Bottom of the lowest band, from local energies, in a centred rectangular lattice with plane group c2mm

A particle in the infinite continuum has H = −∇² + V, where

V = C₁ − 0.4 C₂
C₁ = cos x cos y
C₂ = cos 2x cos 2y

The coordinates are the phases bᵢ·r of the conventional cell's reciprocal basis, so ∇² = ∂x² + 1.5∂y², with energies in units of ħ²b₁²/2m. Reciprocal vectors G = (h, j) have integer entries with h + j even, and |G|² = h² + 1.5j². Bound the least energy E₀, which is measured from V's mean.

Bounds are rounded outwards (lower ones down, upper ones up). Percentages come from the printed numbers.

Term by term, V ≥ v = −(1×1 + 0.4×1) = −1.4. To improve on E₀ ≥ −1.4, write H = (∇ + ∇S)†·(∇ + ∇S) + ε, with S real and periodic. Here ε = V + ∇²S − |∇S|² is the local energy of exp(−S). The first term is nonnegative and annihilates exp(−S), so min ε ≤ E₀ ≤ max ε (Barta).

Build S from C₁ and C₂. Each symmetrized wave C below has −∇²C = tC, so its coefficient in ∇Cᵢ·∇Cⱼ is that in CᵢCⱼ times (tᵢ + tⱼ − t)/2.

wave | t | size at most
C₁ | 2.5 | 1
C₂ | 10 | 1
C₃ = cos 2x | 4 | 1
C₄ = cos 2y | 6 | 1
C₅ = cos 3x cos y | 10.5 | 1
C₆ = cos x cos 3y | 14.5 | 1
C₇ = cos 4x | 16 | 1
C₈ = cos 3x cos 3y | 22.5 | 1
C₉ = cos 4y | 24 | 1
C₁₀ = cos 4x cos 4y | 40 | 1

C₁² = 1/4 + (1/4) C₃ + (1/4) C₄ + (1/4) C₂, so |∇C₁|² = 5/8 + (1/8) C₃ − (1/8) C₄ − (5/8) C₂
C₁C₂ = (1/4) C₁ + (1/4) C₅ + (1/4) C₆ + (1/4) C₈, so ∇C₁·∇C₂ = (5/4) C₁ + (1/4) C₅ − (1/4) C₆ − (5/4) C₈
C₂² = 1/4 + (1/4) C₇ + (1/4) C₉ + (1/4) C₁₀, so |∇C₂|² = 5/2 + (1/2) C₇ − (1/2) C₉ − (5/2) C₁₀

For S = s₁C₁ + s₂C₂, ε has mean −0.625 s₁² − 2.5 s₂², and its terms include C₁ times 1 − 2.5 s₁ − 2.5 s₁s₂ and C₂ times −0.4 − 10 s₂ + 0.625 s₁².

The coefficients 0.4 and −0.04 would make ∇²S cancel V. Tuned for a term-by-term estimate, S = 0.41 C₁ − 0.029 C₂ gives
ε = −0.107165 + 0.004725 C₁ − 0.0049375 C₂ − 0.0210125 C₃ + 0.0210125 C₄ + 0.005945 C₅ − 0.005945 C₆ − 0.0004205 C₇ − 0.029725 C₈ + 0.0004205 C₉ + 0.0021025 C₁₀.
The waves add up to at most 0.0963 in size, so E₀ ≥ −0.204.

Tuned for the true minimum, S = 0.41 C₁ − 0.026 C₂ gives
ε = −0.1067525 + 0.00165 C₁ − 0.0349375 C₂ − 0.0210125 C₃ + 0.0210125 C₄ + 0.00533 C₅ − 0.00533 C₆ − 0.000338 C₇ − 0.02665 C₈ + 0.000338 C₉ + 0.00169 C₁₀.
At (0, 0), ε ≈ −0.165, and subdivision proves −0.166 ≤ ε ≤ −0.02 everywhere.

Since min ε is concave in S, it can be maximized numerically, and then proved by subdivision. The listed waves join S in order of their terms' sizes in the last ε above. The shortfall is measured from the upper end of −0.1082733 ≤ E₀ ≤ −0.1082732, which Ritz's method and a Schur complement give in 477 fully symmetric functions (the ground state is positive, so it has that symmetry).

waves in S | rounded coefficients of C₁, C₂ | E₀ ≥ | relative shortfall | time
C₁ and C₂ | 0.41, −0.026 | −0.161 | 49% | 37 ms
+ C₃, C₈ | 0.40, −0.030 | −0.130 | 20% | 40 ms
+ C₄, C₅, C₆ | 0.41, −0.029 | −0.1098 | 1.4% | 58 ms
+ C₇, C₉, C₁₀ | 0.41, −0.029 | −0.1095 | 1.1% | 82 ms
+ 10 more from the previous row's ε | 0.41, −0.029 | −0.108286 | 0.012% | 0.2 s

The dual of the first row minimizes the energy over densities subject only to the uncertainty relation ⟨−∇²⟩ ≥ (25/16) ⟨C₁⟩²/⟨5/8 + (1/8) C₃ − (1/8) C₄ − (5/8) C₂⟩ and those for other mixtures of C₁ and C₂. These means are uncertified:

mean of | relaxed density | ground state
C₁ | −0.24 | −0.20
C₂ | 0.16 | 0.04
−∇² | 0.14 | 0.11

Second-order perturbation theory gives −1²×(1/4)/2.5 − 0.4²×(1/4)/10 ≈ −0.1040, which is provably too high, by about 3.9% of |E₀|.